Building Bazley's bound for ¹Ag, ³B₃u and ¹B₃u in Li₂⁴⁺ beside two charges −1/2 (square, R = 0.8 bohr)

Two electrons move in the continuum around fixed point charges: Li(1), X(1), Li(2) and X(2) go round a square of side R, where R = 0.8. In atomic units Ĥ = h₁ + h₂ + 1/r₁₂, with h = −∇²/2 − 3/r_Li(1) + (1/2)/r_X(1) − 3/r_Li(2) + (1/2)/r_X(2). Energies omit the Coulomb energy among the centres, −4·(3/2)/0.8 + (1/4)/1.1314 + 9/1.1314 ≈ 0.676. The point group is D2h, with Li(1) at (0.57, 0, 0), X(1) at (0, 0.57, 0), Li(2) at (−0.57, 0, 0) and X(2) at (0, −0.57, 0). In each of the sectors ¹Ag (totally symmetric), ³B₃u (transforming like x) and ¹B₃u, the levels are E₀ ≤ E₁ ≤ …, with each multiplet counted once. Which configurations carry the lower bound on E₀?

Bounds are rounded outwards (lower ones down, upper ones up). Gaps and percentages come from the printed numbers.

The states of h below −0.6 are counted by the eigenvalues above 1 of its Birman–Schwinger kernel. Expanding that in 2024 Sturmians, with a bound on the rest, shows that eigenvalue number 31 is at most 0.973, so there are only 30: 8×ag + 5×b₃u + 5×b₁u + 5×b₂u + 2×b₂g + 2×b₁g + 2×b₃g + au. Gaussian orbitals |i⟩ approximate those, and 2×ag + b₃u + b₂g + b₁g + b₁u + b₂u more, marked °, allow for correlation. Bounds on their residuals prove h ≥ Σ eᵢ|i⟩⟨i| − 0.6(1 − P), where P projects on all 37. These are the main ones used below, with their radius about the centre of |charge|, their mean inverse distance from each kind of centre (which shows where they sit) and their e:

orbital | √⟨r²⟩ | ⟨1/r_Li(1)⟩ | ⟨1/r_X(1)⟩ | e
1ag | 0.731 | 1.96 | 1.31 | −6.404
1b₃u | 0.849 | 2.03 | 1.13 | −5.184
2ag | 1.9 | 0.70 | 0.63 | −2.091
2b₃u | 2.3 | 0.65 | 0.53 | −1.705
3ag | 1.8 | 0.75 | 0.70 | −1.630
5ag | 3.8 | 0.37 | 0.35 | −1.048
3b₃u | 4.4 | 0.34 | 0.30 | −0.890
6ag | 3.9 | 0.39 | 0.37 | −0.882
8ag | 6.3 | 0.23 | 0.22 | −0.630
9ag° | 2.0 | 1.41 | 1.04 | −0.324
6b₃u° | 2.0 | 1.73 | 0.87 | −0.247
10ag° | 2.3 | 1.81 | 0.92 | 0.294

Without repulsion a configuration has its bare energy, the sum of its e. A state with an electron outside P is only known to lie above −6.404 − 0.6 = −7.004, a ceiling on every bound from these orbitals. Bazley's projection restores part of the repulsion: by Cauchy–Schwarz, 1/r₁₂ is at least the operator that is (Q r₁₂ Q)⁻¹ on a set Q of configurations and 0 elsewhere, so that replacement lowers every level. A bound is set either by an eigenvalue of the matrix inside Q or by something left outside. Q starts from the lowest configuration. Each later step adds the lowest one outside if that holds the bound down, and otherwise the one that gains most at that step. The first few give a certificate: with their bare energies D on a diagonal and a rounded matrix M ≥ Q r₁₂ Q, completing squares in D + M⁻¹ − x leaves as many negative ones as there are eigenvalues below x. That is done with the exact M⁻¹ and shown rounded, without terms under 0.0005, and rounding M and x can leave it a little below the table's row for the same configurations. The conclusions use each table's last row, and not these short certificates.

¹Ag has 10·11/2 (ag⊗ag) + 6·7/2 (b₃u⊗b₃u) + 6·7/2 (b₁u⊗b₁u) + 6·7/2 (b₂u⊗b₂u) + 3·4/2 (b₂g⊗b₂g) + 3·4/2 (b₁g⊗b₁g) + 2·3/2 (b₃g⊗b₃g) + 1·2/2 (au⊗au) = 134 configurations. From above, 128 correlated Gaussians give −11.5101, which leaves 1.2979 to recover from bare (1ag)².

added to Q | its bare energy | bound set by | E₀ ≥ | recovered
(1ag)² | −6.404 − 6.404 = −12.808 | Q's matrix | −11.739 | 82.4%
(1b₃u)² | −5.184 − 5.184 = −10.368 | Q's matrix | −11.679 | 87.0%
1ag 2ag | −6.404 − 2.091 = −8.495 | Q's matrix | −11.657 | 88.7%
1ag 10ag° | −6.404 + 0.294 = −6.110 | Q's matrix | −11.644 | 89.7%
1ag 5ag | −6.404 − 1.048 = −7.452 | Q's matrix | −11.635 | 90.4%
1ag 8ag | −6.404 − 0.630 = −7.034 | Q's matrix | −11.625 | 91.1%
1b₃u 2b₃u | −5.184 − 1.705 = −6.889 | Q's matrix | −11.622 | 91.4%
all 134 |  | Q's matrix | −11.573 | 95.2%

For the first three, with x = −11.661:

rows of M | rows of M⁻¹, to four decimals | diagonal of D + M⁻¹ − x
0.937  −0.302  −0.204 | 1.1995  0.3320  0.1158 | 0.0525
−0.302  1.068  0.066 | 0.3320  1.0302  −0.0001 | 2.3232
−0.204  0.066  1.923 | 0.1158  −0.0001  0.5323 | 3.6983

The quadratic form is about 3.698(v₃ + 0.031v₁)² + 2.323(v₂ + 0.143v₁)² + 0.0014v₁². Outside Q nothing is below 1ag 3ag at −8.034, so E₀ ≥ −11.661, against the table's −11.657.

³B₃u has 10·6 (ag⊗b₃u) + 6·3 (b₁u⊗b₂g) + 6·3 (b₂u⊗b₁g) + 2·1 (b₃g⊗au) = 98 configurations. From above, 128 correlated Gaussians give −10.7446, which leaves 0.8434 to recover from bare 1ag 1b₃u.

added to Q | its bare energy | bound set by | E₀ ≥ | recovered
1ag 1b₃u | −6.404 − 5.184 = −11.588 | Q's matrix | −10.826 | 90.3%
1b₃u 2ag | −5.184 − 2.091 = −7.275 | Q's matrix | −10.817 | 91.4%
1b₃u 9ag° | −5.184 − 0.324 = −5.508 | Q's matrix | −10.808 | 92.5%
1b₃u 3ag | −5.184 − 1.630 = −6.814 | Q's matrix | −10.799 | 93.5%
1b₃u 6ag | −5.184 − 0.882 = −6.066 | Q's matrix | −10.792 | 94.4%
1ag 6b₃u° | −6.404 − 0.247 = −6.651 | Q's matrix | −10.788 | 94.9%
1ag 2b₃u | −6.404 − 1.705 = −8.109 | Q's matrix | −10.782 | 95.6%
all 98 |  | Q's matrix | −10.763 | 97.8%

For the first three, with x = −10.809:

rows of M | rows of M⁻¹, to four decimals | diagonal of D + M⁻¹ − x
1.312  −0.181  −0.164 | 0.7820  0.0741  0.0767 | 0.0030
−0.181  1.992  −0.080 | 0.0741  0.5100  0.0303 | 4.0440
−0.164  −0.080  1.749 | 0.0767  0.0303  0.5803 | 5.8813

The quadratic form is about 5.881(v₃ + 0.013v₁ + 0.005v₂)² + 4.044(v₂ + 0.018v₁)² + 0.0007v₁². Outside Q nothing is below 1ag 2b₃u at −8.109, so E₀ ≥ −10.809, against the table's −10.808.

¹B₃u has 10·6 (ag⊗b₃u) + 6·3 (b₁u⊗b₂g) + 6·3 (b₂u⊗b₁g) + 2·1 (b₃g⊗au) = 98 configurations. From above, 128 correlated Gaussians give −9.7969, which leaves 1.7911 to recover from bare 1ag 1b₃u.

added to Q | its bare energy | bound set by | E₀ ≥ | recovered
1ag 1b₃u | −6.404 − 5.184 = −11.588 | Q's matrix | −10.172 | 79.1%
1ag 2b₃u | −6.404 − 1.705 = −8.109 | Q's matrix | −10.149 | 80.3%
1ag 6b₃u° | −6.404 − 0.247 = −6.651 | Q's matrix | −10.122 | 81.8%
1ag 3b₃u | −6.404 − 0.890 = −7.294 | Q's matrix | −10.104 | 82.9%
1b₃u 2ag | −5.184 − 2.091 = −7.275 | Q's matrix | −10.088 | 83.7%
1b₃u 10ag° | −5.184 + 0.294 = −4.890 | Q's matrix | −10.069 | 84.8%
1b₃u 9ag° | −5.184 − 0.324 = −5.508 | Q's matrix | −10.055 | 85.6%
all 98 |  | Q's matrix | −9.963 | 90.7%

For the first three, with x = −10.125:

rows of M | rows of M⁻¹, to four decimals | diagonal of D + M⁻¹ − x
0.707  −0.176  −0.134 | 1.4771  0.1397  0.1472 | 0.0141
−0.176  2.221  −0.341 | 0.1397  0.4780  0.1089 | 2.4940
−0.134  −0.341  1.668 | 0.1472  0.1089  0.6336 | 4.1076

The quadratic form is about 4.108(v₃ + 0.036v₁ + 0.027v₂)² + 2.491(v₂ + 0.054v₁)² + 0.0014v₁². Outside Q nothing is below 1ag 3b₃u at −7.294, so E₀ ≥ −10.125, against the table's −10.122.

Taking out of the full Q every configuration with an orbital of one symmetry lowers the bounds by:

orbitals | ¹Ag | ³B₃u | ¹B₃u
ag | 1.235 (to bare (1ag)²) | 0.825 (to bare 1ag 1b₃u) | 1.625 (to bare 1ag 1b₃u)
b₃u | 0.077 | 0.825 (to bare 1ag 1b₃u) | 1.625 (to bare 1ag 1b₃u)
b₁u | 0.012 | 0.002 | 0.018
b₂u | 0.010 | 0.002 | 0.018
b₂g | 0.003 | 0.002 | 0.018
b₁g | 0.003 | 0.002 | 0.018
b₃g | under 0.001 | under 0.001 | under 0.001
au | under 0.001 | under 0.001 | under 0.001

The full bounds took 57 s. In the vector that attains each (uncertified), the slack comes from the projected repulsion and from replacing h by e. Those two parts reach from the unrounded bound up to that vector's own true energy, and so need not add up to the gap to the Gaussians' upper bound. That gap is also given relative to the ionization energy (the ion's ground energy, from a separate trial function, less this level's upper bound: −6.401 + 11.510 = 5.109 for ¹Ag, −6.401 + 10.744 = 4.343 for ³B₃u, −6.401 + 9.796 = 3.395 for ¹B₃u).

sector | leading weights | true − projected repulsion | ⟨h₁ + h₂⟩ − bare | gap
¹Ag | (1ag)² 0.966, (1b₃u)² 0.028, 1ag 2ag 0.0025 | 1.2015 − 1.1389 = 0.0626 | 0.0094 | 0.0629 (1.2%)
³B₃u | 1ag 1b₃u 0.997, 1b₃u 2ag 0.00050, 1ag 2b₃u 0.00048 | 0.8238 − 0.8130 = 0.0108 | 0.0086 | 0.0184 (0.42%)
¹B₃u | 1ag 1b₃u 0.982, 1ag 2b₃u 0.0072, 1ag 6b₃u° 0.0032 | 1.7115 − 1.5452 = 0.1663 | 0.0241 | 0.1661 (4.9%)